Consistent marginals for the spin-½ compass–Heisenberg comb

Each cell n ∈ ℤ has spins aₙ and bₙ of length ½ (ħ = 1), and

H = Σₙ [aₙ·aₙ₊₁ + 2 (aˣₙaˣₙ₊₁ + aᶻₙbᶻₙ) − 0.5 aₙ·bₙ].

Bound the ground-state energy per cell, e, by requiring a cluster's density matrix to look translation invariant.

Gaps and percentages come from the printed, rounded numbers, unless stated otherwise.

On the consecutive sites a₁, b₁, a₂, b₂, a₃ (written a₁…a₃), sharing each term equally among its copies gives

K = (1/2) (a₁·a₂ + a₂·a₃) + aˣ₁aˣ₂ + aˣ₂aˣ₃ − (1/4) (a₁·b₁ + a₂·b₂) + aᶻ₁bᶻ₁ + aᶻ₂bᶻ₂,

whose translates add up to H. The sectors of K begin at −1.1588 for even parity of the number of steps down from all spins up and −1.1588 for odd. So e ≥ −1.1588 (bounds are verified and rounded outwards). Averaged over translations, the true state has the same reduced density matrix (marginal) on a₁b₁a₂ and a₂b₂a₃, and minimizing ⟨K⟩ under that condition raises the bound to −1.0904. To see what matters, each row below requires one more operator to have the same mean on all its copies in the cluster. Each was picked for its gain and simplicity, from up to 13 tried at that step.

operator | copies' means in the previous optimal density matrix | e ≥ | part of the full gain so far | lost if only this row is dropped (from unrounded values)
aᶻₙbᶻₙ | −0.19, −0.09 | −1.1193 | 58% | 12%
aₙ·bₙ | 0.20, 0.12 | −1.1109 | 70% | 3%
bˣₙaˣₙ₊₁ | −0.128, −0.166 | −1.1053 | 78% | 17%
aˣₙbˣₙ | 0.183, 0.170 | −1.0976 | 89% | 15%
bᶻₙaᶻₙ₊₁ | 0.072, 0.111 | −1.0930 | 96% | 8%
bʸₙaʸₙ₊₁ | −0.018, −0.030 | −1.0915 | 98% | 2%

The multipliers of these conditions add terms that cancel between translates. Rounded, they give the certificate

K′ = 0.5 a₁·a₂ + 0.5 a₂·a₃ + aˣ₁aˣ₂ + aˣ₂aˣ₃ − 0.4 a₁·b₁ − 0.1 a₂·b₂ + 0.5 aᶻ₁bᶻ₁ + 1.5 aᶻ₂bᶻ₂ + 0.7 bˣ₁aˣ₂ − 0.7 bˣ₂aˣ₃ + aˣ₁bˣ₁ − aˣ₂bˣ₂ − 0.4 bᶻ₁aᶻ₂ + 0.4 bᶻ₂aᶻ₃ + 0.3 bʸ₁aʸ₂ − 0.3 bʸ₂aʸ₃.

The sectors of K′ begin at −1.0925 for even parity and −1.0925 for odd. So e ≥ −1.0925. The last row's −1.0915 uses the multipliers before rounding, and the full −1.0904 uses all the conditions, in separate certificates.

Matrix-product states of bond dimension χ give e ≤ −1.023 (χ = 2), −1.031 (χ = 4) and −1.032 (χ = 8 to 32). The best product state found has −0.875, so the correlation energy is about 0.157. The table's three lower bounds impose no condition, equal means for the terms of H, and equal marginals. The gap from the third to −1.032 is given relative to the correlation energy.

best cluster tried of each length | states | no condition | terms of H | marginals | gap | time
a₁b₁a₂ | 8 | −1.357 | −1.357 | −1.357 | 207% | 0.2 s
a₁…b₂ | 16 | −1.357 | −1.357 | −1.357 | 207% | 0.01 s
a₁…a₃ | 32 | −1.1588 | −1.110 | −1.0904 | 37% | 0.02 s
b₁…a₄ | 64 | −1.1588 | −1.110 | −1.079 | 30% | 0.03 s
a₁…a₄ | 128 | −1.118 | −1.075 | −1.061 | 18% | 0.08 s
a₁…b₄ | 256 | −1.1103 | −1.074 | −1.061 | 18% | 0.6 s

Hence −1.061 ≤ e ≤ −1.032. The lower bound comes from the marginals on a₁…a₄, by a separate certificate that is not printed. On a₁…b₄, operators outside H close 31% of the gap left at −1.074.

uncertified mean | optimum on 5 spins | on 8 | trial state
aₙ·aₙ₊₁ | −0.390 | −0.375 | −0.338
aˣₙaˣₙ₊₁ | −0.184 | −0.184 | −0.198
aₙ·bₙ | 0.151 | 0.146 | 0.212
aᶻₙbᶻₙ | −0.128 | −0.122 | −0.097
bˣₙaˣₙ₊₁ | −0.141 | −0.139 | −0.189
aˣₙbˣₙ | 0.178 | 0.176 | 0.221
bᶻₙaᶻₙ₊₁ | 0.079 | 0.070 | 0.031
bʸₙaʸₙ₊₁ | −0.024 | −0.017 | −0.011

The optimum has entropy 1.09 bits on a₁…a₃ but 1.58 on a₁b₁a₂, a drop that no translation-invariant state can have. On a₁…b₄ the drop is 1.4 bits.

With coefficient g on O = aᶻₙbᶻₙ, equal marginals within a₁…a₄ and freshly optimized trial states with χ ≤ 16 give:

g | e ≥ | e ≤ | product state | gap | ⟨O⟩ at the optimum | in the trial state
0.5 | −0.962 | −0.949 | −0.875 | 18% | −0.018 | −0.020
1 | −0.978 | −0.965 | −0.875 | 14% | −0.046 | −0.042
2 | −1.061 | −1.032 | −0.875 | 18% | −0.122 | −0.097
3 | −1.213 | −1.180 | −0.958 | 15% | −0.176 | −0.189
4 | −1.405 | −1.382 | −1.135 | 9.3% | −0.204 | −0.212